Bounds on the spread of a 4σ hole in iminoborane

Iminoborane, HBNH, is linear, in the order H–B–N–H′ along z. It has B–H = 1.18 Å, B–N = 1.24 Å and N–H′ = 1.00 Å. Ĥ is the Coulomb Hamiltonian of 8 electrons (6 more are frozen) in 9 orbitals: 4σ² 5σ² 1π⁴ of Hartree–Fock (RHF) in cc-pVDZ, and the 5 virtual combinations closest to the STO-3G space. Its rounded integrals define a finite-basis problem, not the continuum one. Energies are in eV, with totals counted from E(RHF) = −80.300 Eh. The Fock levels are 4σ −19.87 (57% on N), 5σ −16.48, 1π −11.46 (72% on N), 2π 9.14 (73% on B), 6σ 12.63 (40% on B), 7σ 17.05 (39% on H′) and 8σ 34.34 (53% on B). Percentages are uncertified weights of orbitals on atoms and, below, of vectors in excitations i → a of the RHF determinant (only the largest are listed).

ψ is the lowest of 1436 ¹A₁ states (in C₂v). An electron is suddenly removed from 4σ. Bound the probability F(t) that the ion is left less than t above ψ, from k Lanczos steps on the normalized hole state. Their diagonal and off-diagonal elements a_k and b_k are fixed by its first 2k energy moments (ψ comes from an untimed, verified diagonalization). Bounds are rounded outwards. Widths are taken from the printed bounds; other table entries, intermediate steps and diagnostics use unrounded values.

The 4σ spin orbital has occupation 0.9909, and its hole spreads over 1568 ²A₁ states with mean a₁ = 20.796, against Koopmans' 19.87. The variance, b₁² = 5.429², is 48% 4σ 1π → 2π, 9.6% 4σ² → 8σ and 9.5% 5σ 1π → 2π. By Cantelli, F(13) ≤ 5.429²/(5.429² + 7.796²) ≈ 0.327 and F(37) ≥ 16.204²/(5.429² + 16.204²) > 0.898.

With a₂ = 45.647 and b₂ = 14.068, the orthonormal polynomials at t = 25 are p₁ = 4.204/5.429 = 0.7744 and p₂ = (−20.647×0.7744 − 5.429)/14.068 = −1.5225. So a line at 25 can hold at most 1/(1 + 0.7744² + 1.5225²) ≈ 0.256. It does so when the Lanczos matrix is extended to 3×3 with the diagonal element 25 − 14.068×0.7744/(−1.5225) ≈ 32.2, which gives the rounded weights 0.7268 at 18.5, 0.2553 at 25 and 0.0179 at 55.1. By the Chebyshev–Markov–Stieltjes inequalities, its weight below t, without and with that line, encloses the true one: F(25) is in [0.726, 0.983]. No gap is needed.

The chain goes on with (a, b) = (61.4, 21.2), (78.0, 29.7), …, and 32 steps take 100 ms. The table bounds F(t), and its last row the most that any cell of a fine partition of the energy axis can hold:
t | k = 1 | k = 2 | k = 4 | k = 8 | k = 16 | k = 32
13 | [0, 0.327] | [0, 0.086] | [0, 0.007] | [0, 0.001] | [0, 0.001] | [0, 0.001]
17 | [0, 0.672] | [0, 0.390] | [0, 0.076] | [0, 0.015] | [0, 0.007] | [0.001, 0.003]
19 | [0, 0.902] | [0, 0.857] | [0, 0.737] | [0, 0.548] | [0.001, 0.273] | [0.001, 0.003]
21 | [0.001, 1] | [0.147, 0.978] | [0.659, 0.941] | [0.820, 0.927] | [0.882, 0.917] | [0.902, 0.903]
23 | [0.141, 1] | [0.534, 0.981] | [0.843, 0.945] | [0.885, 0.932] | [0.901, 0.926] | [0.902, 0.904]
25 | [0.374, 1] | [0.726, 0.983] | [0.883, 0.949] | [0.900, 0.937] | [0.911, 0.930] | [0.925, 0.926]
29 | [0.695, 1] | [0.861, 0.987] | [0.907, 0.962] | [0.913, 0.952] | [0.923, 0.935] | [0.925, 0.930]
37 | [0.898, 1] | [0.927, 0.996] | [0.930, 0.994] | [0.939, 0.990] | [0.959, 0.986] | [0.973, 0.983]
any one line | ≤ 1 | ≤ 0.97 | ≤ 0.94 | ≤ 0.92 | ≤ 0.91 | ≤ 0.91

Diagonalization (uncertified) finds the main lines 0.90 at 19.32 (89% 4σ hole), 0.023 at 23.13 (90% 5σ 1π → 2π), 0.0048 at 30.40 (48% 5σ 1π → 2π) and 0.033 at 34.86 (55% 4σ 1π → 2π). By k = 32, at least 9% of the 4σ hole is provably outside its strongest line.

For each hole, the same bounds on F at a window's two ends bound the weight in it:
hole | occupation | a₁ | b₁ | k | heaviest Ritz line | window | weight in it
4σ | 0.991 | 20.80 | 5.43 | 32 | 0.901 at 19.32 | 17 to 21 | [0.900, 0.901]
5σ | 0.989 | 16.54 | 4.40 | 32 | 0.943 at 15.57 | 14 to 18 | [0.943, 0.944]
1π | 0.978 | 12.46 | 5.50 | 32 | 0.944 at 11.25 | 9 to 13 | [0.944, 0.945]